Ground-state bootstrap of coupled anharmonic modes

On the whole of ℝ³, with ħ = 1, H = ½(p_x² + p_y² + p_z²) + V and
  V = 2x² + x⁴ + 0.25y⁴ + z² + z⁴ − 0.1x²z² + 2y²z² − yz.
Bound the ground energy E₀ on both sides.

Bounds, including derived ones, are rounded outwards (lower ones down, upper ones up). Widths, growth factors and percentages come from the printed numbers, and keep two significant digits.

The ground state is invariant under x → −x and (y, z) → (−y, −z). The partial derivatives of V are
  V_x = 4x³ − 0.2xz² + 4x
  V_y = y³ + 4yz² − z
  V_z = −0.2x²z + 4y²z + 4z³ − y + 2z
Stationarity, ⟨[H, O]⟩ = 0, gives
  O = xp_x: ⟨p_x²⟩ = 4⟨x⁴⟩ − 0.2⟨x²z²⟩ + 4⟨x²⟩
  O = yp_y: ⟨p_y²⟩ = ⟨y⁴⟩ + 4⟨y²z²⟩ − ⟨yz⟩
  O = zp_z: ⟨p_z²⟩ = −0.2⟨x²z²⟩ + 4⟨y²z²⟩ + 4⟨z⁴⟩ − ⟨yz⟩ + 2⟨z²⟩
  O = yp_z − zp_y: −0.2⟨x²yz⟩ + 3⟨y³z⟩ − ⟨y²⟩ + 2⟨yz⟩ + ⟨z²⟩ = 0
So E₀ = ⟨ε⟩, with ε = 3x⁴ − 0.3x²z² + 0.75y⁴ + 6y²z² + 3z⁴ + 4x² − 2yz + 2z².

Every state has ⟨O†O⟩ ≥ 0, and the ground state also has ⟨O†[H, O]⟩ ≥ 0, as O cannot lower its energy. For O = ∂_x + W, with a polynomial W, these are ⟨P⟩ ≥ 0 and ⟨N⟩ ≥ 0, where
  P = xV_x + W² − W_x, N = ½V_xx − 2WV_x + 0.5|∇W|², and likewise in the other variables.

From below:
  O = ∂_x + 2.2x: P₁ = 4x⁴ − 0.2x²z² + 8.84x² − 2.2
  O = ∂_y + y − 0.3z: P₂ = y⁴ + 4y²z² + y² − 1.6yz + 0.09z² − 1
  O = ∂_z − 0.3y + 2z: P₃ = −0.2x²z² + 4y²z² + 4z⁴ + 0.09y² − 2.2yz + 6z² − 2
  ε − 0.5P₁ − 0.5P₂ − 0.5P₃ = x⁴ − 0.1x²z² + 0.25y⁴ + 2y²z² + z⁴ − 0.42x² − 0.545y² − 0.1yz − 1.045z² + 2.6
This equals 2.24 + vᵀGv, where the positive pivots of G's Gaussian elimination show that it is a sum of squares:
  v = (z², yz, y², x², 1), G = [1, 0, 0.48, −0.05, −0.5225; 0, 1.04, 0, 0, −0.05; 0.48, 0, 0.25, 0, −0.2725; −0.05, 0, 0, 1, −0.21; −0.5225, −0.05, −0.2725, −0.21, 0.36], pivots ≈ 1.0, 1.0, 0.020, 0.97, 0.015
Hence E₀ ≥ 2.24.

From above:
  O = ∂_x + 2.7x: N₄ = −21.6x⁴ + 1.08x²z² − 15.6x² − 0.1z² + 5.645
  O = ∂_y + 1.9y − 0.1z: N₅ = −3.8y⁴ + 0.2y³z − 15.2y²z² + 0.8yz³ + 1.5y² + 3.8yz + 1.8z² + 1.81
  O = ∂_z − 0.1y + 3z: N₆ = −0.04x²yz + 1.2x²z² + 0.8y³z − 24y²z² + 0.8yz³ − 24z⁴ − 0.1x² + 1.8y² + 6.4yz − 6z² + 5.505
  −ε − 0.21N₄ − 0.27N₅ − 0.17N₆ = 1.536x⁴ + 0.0068x²yz − 0.1308x²z² + 0.276y⁴ − 0.19y³z + 2.184y²z² − 0.352yz³ + 1.08z⁴ − 0.707x² − 0.711y² − 0.114yz − 1.445z² − 2.61
This equals −3.24 + vᵀGv:
  v = (z², yz, y², x², 1), G = [1.08, −0.176, 0.5, −0.0654, −0.7225; −0.176, 1.184, −0.095, 0.0034, −0.057; 0.5, −0.095, 0.276, 0, −0.3555; −0.0654, 0.0034, 0, 1.536, −0.3535; −0.7225, −0.057, −0.3555, −0.3535, 0.63], pivots ≈ 1.1, 1.2, 0.044, 1.5, 0.011
Hence E₀ ≤ 3.24.

Give weight 1 to x, y and z and weight 2 to each momentum. Both conditions, for all O up to a total weight, and stationarity, for products of two such O, form a semidefinite program in the moments. Its least and greatest ⟨H⟩ bound E₀, and its duals are checked exactly. The width between the bounds is relative to the zero-point energy, E₀ − min V ≈ 2.66.

constraints | free moments | lower | upper | width | seconds
⟨V⟩ with position moments only | 13 | −0.0255 | none | — | 0.02
weight 2, without ⟨O†[H, O]⟩ ≥ 0 | 12 | 2.26 | none | — | 0.03
weight 2 (13 operators) | 12 | 2.26 | 3.19 | 0.35 | 0.04
weight 3 (32 operators) | 32 | 2.6348 | 2.672 | 0.014 | 0.1
weight 4 (71 operators) | 65 | 2.637541 | 2.63788 | 1.3×10⁻⁴ | 0.7
weight 5 (140 operators) | 129 | 2.63755393 | 2.63755456 | 2.4×10⁻⁷ | 6

Trial states give E₀ ≤ 2.664 (Hartree product) and E₀ ≤ 2.63755396 (24 oscillator states a variable). The bootstrap's upper bound passes the first at weight 4.

With constraints left out at weight 4, each bound's distance from the opposite end of the best interval, [2.63755393, 2.63755396], grows by the factor in brackets:

restriction | lower | upper
no product of two momenta | 2.63744 (×8.8) | 2.63808 (×1.6)
no O above weight 2 mixes variables | 2.538 (×7700) | 2.82 (×560)
no O above weight 2 mixes three variables | 2.637541 (×1.0) | 2.63789 (×1.0)
no O of weight 4 acts on x | 2.63728 (×21) | 2.6429 (×16)
no O of weight 4 acts on z | 2.63666 (×69) | 2.662 (×75)

The same constraints bound other means. The further columns are uncertified.

mean of | certified at weight 4 | a loose optimum at weight 2, without ⟨O†[H, O]⟩ ≥ 0 | Hartree product state
x² | [0.20040, 0.20045] | 0.23 | 0.20
y² | [0.38250, 0.38317] | 0.53 | 0.37
z² | [0.21366, 0.21388] | 0.26 | 0.21
x²z² | [0.04292, 0.04301] | 0.063 | 0.042
yz | [0.03505, 0.03541] | 0.076 | 0 within 10⁻⁴
x⁴ | [0.11480, 0.11487] | 0.052 | 0.11
p_x² | [1.25241, 1.25252] | 1.10 | 1.25

The covariance of x² and z² is in [0.00004, 0.00020], so they are correlated. The variance of x is at least 0.2, so the dipole sum rule makes its polarizability at least 4 × 0.2² ≥ 0.160. A Gaussian with variances 0.2, 0.36 and 0.21 gives E₀ ≤ 2.6740, above the best upper bound by 1.4% of the zero-point energy.